Ground-state bootstrap of a circuit of five Josephson junctions on four islands

Superconducting islands 1, 2, 3 and 4 and the ground, 0, are joined by the junctions 1–3, 2–0 (area 0.5), 2–4 (flux phase π), 3–4 (area 2) and 4–0. A junction of the default area, 1, has capacitance C and Josephson energy 3, in units of e²/2C. A further capacitance 0.5C joins each of 1–0, 2–0, 3–0 and 4–0. H = 4nᵀc⁻¹n + V, where c is the capacitance matrix in units of C, nⱼ = −i ∂/∂φⱼ counts Cooper pairs, with no cut-off, and
  V = −1.5 cos φ₂ − 3 cos φ₄ − 3 cos(φ₁ − φ₃) + 3 cos(φ₂ − φ₄) − 6 cos(φ₃ − φ₄).
Bound the ground energy E₀ on both sides.

Bounds, including derived ones, are rounded outwards (lower ones down, upper ones up). Gaps and growth factors come from the printed numbers.

Here c = [1.5, 0, −1, 0; 0, 2, 0, −1; −1, 0, 3.5, −2; 0, −1, −2, 4.5], so the charging energy is (160n₁² + 32n₁n₂ + 128n₁n₃ + 64n₁n₄ + 105n₂² + 48n₂n₃ + 68n₂n₄ + 96n₃² + 96n₃n₄ + 68n₄²)/44. The ground state is invariant under (φ₁, φ₂, φ₃, φ₄) → (−φ₁, −φ₂, −φ₃, −φ₄). For an angle θ, write i[H, θ] = 2κm with [θ, m] = i, and V′ = i[m, V]. The stationarity of m sin tθ is the recursion 2κt⟨m cos tθ m⟩ = ⟨V′ sin tθ⟩ − ½κt³⟨cos tθ⟩. For instance, at t = 1:
  θ = φ₁ − φ₃: κ = 32/11, m = 0.75n₁ − 0.0625n₂ − 0.25n₃ − 0.125n₄, V′ = −0.09375 sin φ₂ − 0.375 sin φ₄ + 3 sin(φ₁ − φ₃) − 0.1875 sin(φ₂ − φ₄) − 0.75 sin(φ₃ − φ₄)
    ⟨m cos θ m⟩ = (1056 + 264⟨cos(φ₁ − φ₄)⟩ − 1024⟨cos(φ₁ − φ₃)⟩ + 33⟨cos(φ₁ + φ₂ − φ₃)⟩ + 132⟨cos(φ₁ − φ₃ + φ₄)⟩ − 132⟨cos(φ₁ − φ₃ − φ₄)⟩ − 33⟨cos(φ₁ − φ₂ − φ₃)⟩ − 1056⟨cos(2φ₁ − 2φ₃)⟩ + 66⟨cos(φ₁ + φ₂ − φ₃ − φ₄)⟩ − 264⟨cos(φ₁ − 2φ₃ + φ₄)⟩ − 66⟨cos(φ₁ − φ₂ − φ₃ + φ₄)⟩)/4096
  θ = φ₂: κ = 105/44, m = (16n₁ + 105n₂ + 24n₃ + 34n₄)/105, V′ = (105 sin φ₂ + 68 sin φ₄ − 16 sin(φ₁ − φ₃) − 142 sin(φ₂ − φ₄) − 40 sin(φ₃ − φ₄))/70
    ⟨m cos θ m⟩ = (2310 − 3675⟨cos φ₂⟩ − 3124⟨cos φ₄⟩ − 2310⟨cos 2φ₂⟩ − 1496⟨cos(φ₂ + φ₄)⟩ + 1496⟨cos(φ₂ − φ₄)⟩ + 352⟨cos(φ₁ + φ₂ − φ₃)⟩ − 352⟨cos(φ₁ − φ₂ − φ₃)⟩ + 3124⟨cos(2φ₂ − φ₄)⟩ + 880⟨cos(φ₂ + φ₃ − φ₄)⟩ − 880⟨cos(φ₂ − φ₃ + φ₄)⟩)/14700

For a real periodic F, H is the local energy ε = (H exp F)/exp F plus a positive form in the operators ∂ⱼ − ∂ⱼF. Take
  F = 0.2 cos φ₂ + 0.7 cos φ₄ + 0.6 cos(φ₁ − φ₃) − 0.6 cos(φ₂ − φ₄) + 1.2 cos(φ₃ − φ₄)
  ∂₁F = −0.6 sin(φ₁ − φ₃)
  ∂₂F = −0.2 sin φ₂ + 0.6 sin(φ₂ − φ₄)
  ∂₃F = 0.6 sin(φ₁ − φ₃) − 1.2 sin(φ₃ − φ₄)
  ∂₄F = −0.7 sin φ₄ − 0.6 sin(φ₂ − φ₄) + 1.2 sin(φ₃ − φ₄)
  ε = (−5483 − 1536 cos φ₂ − 840 cos φ₃ − 3794 cos φ₄ − 576 cos(φ₁ − φ₄) − 2760 cos(φ₁ − φ₃) + 105 cos 2φ₂ + 238 cos(φ₂ + φ₄) + 3212 cos(φ₂ − φ₄) + 360 cos(φ₂ − φ₃) − 9120 cos(φ₃ − φ₄) + 833 cos 2φ₄ − 48 cos(φ₁ + φ₂ − φ₃) − 336 cos(φ₁ − φ₃ + φ₄) + 336 cos(φ₁ − φ₃ − φ₄) + 48 cos(φ₁ − φ₂ − φ₃) − 426 cos(2φ₂ − φ₄) − 120 cos(φ₂ + φ₃ − φ₄) − 714 cos(φ₂ − 2φ₄) + 120 cos(φ₂ − φ₃ + φ₄) + 840 cos(φ₃ − 2φ₄) + 1152 cos(2φ₁ − 2φ₃) − 144 cos(φ₁ + φ₂ − φ₃ − φ₄) + 576 cos(φ₁ − 2φ₃ + φ₄) + 144 cos(φ₁ − φ₂ − φ₃ + φ₄) + 945 cos(2φ₂ − 2φ₄) − 360 cos(φ₂ + φ₃ − 2φ₄) + 2448 cos(2φ₃ − 2φ₄))/2200
A sum of squares proves ε ≥ −8.7, so E₀ ≥ −8.7.

At level L, an operator O combines products of up to L of V's exponentials, and of up to L − 1 with one nⱼ. Every state has ⟨O†O⟩ ≥ 0, and the ground state is stationary and has ⟨O†[H, O]⟩ ≥ 0 too. The least and greatest ⟨H⟩ that they allow bound E₀, by exactly checked semidefinite duals. The gap is from the lower bound to the best trial energy, relative to the zero-point energy, E₀ − min V ≈ 6.09.

L | operators | lower, from ⟨O†O⟩ alone | lower | upper | gap | seconds
1 | 15 | −8.23 | −7.98 | none | 0.094 | 0.2
2 | 99 | −7.482 | −7.418 | −5.75 | 0.0020 | 180

Trial states give E₀ ≤ −5.12 (a product state) and E₀ ≤ −7.406 (all |nⱼ| ≤ 6). With constraints left out at level 2:

restriction | lower | distance from the best trial energy grows by
only multiples of one term's angle | −7.424 | ×1.5
⟨O†[H, O]⟩ ≥ 0 only at level 1, stationarity kept | −7.477 | ×5.9
no product of two exponentials | −7.52 | ×9.5

The constraints bound other means too. The last two columns are uncertified.

mean of | certified at level 2, with ⟨H⟩ ≤ the trial energy | an optimum of ⟨O†O⟩ ≥ 0 at level 1 | product state
cos(φ₁ − φ₃) | [0.606, 0.656] | 0.66 | 0.40
cos φ₂ | [−0.344, −0.268] | −0.25 | −0.38

The mean of −1.5 cos φ₂ is provably positive, so that term is frustrated. With a flux phase of 0 on junction 2–4 instead, level 2 and a trial state put E₀ in [−9.074, −9.060], lower by at least 1.64.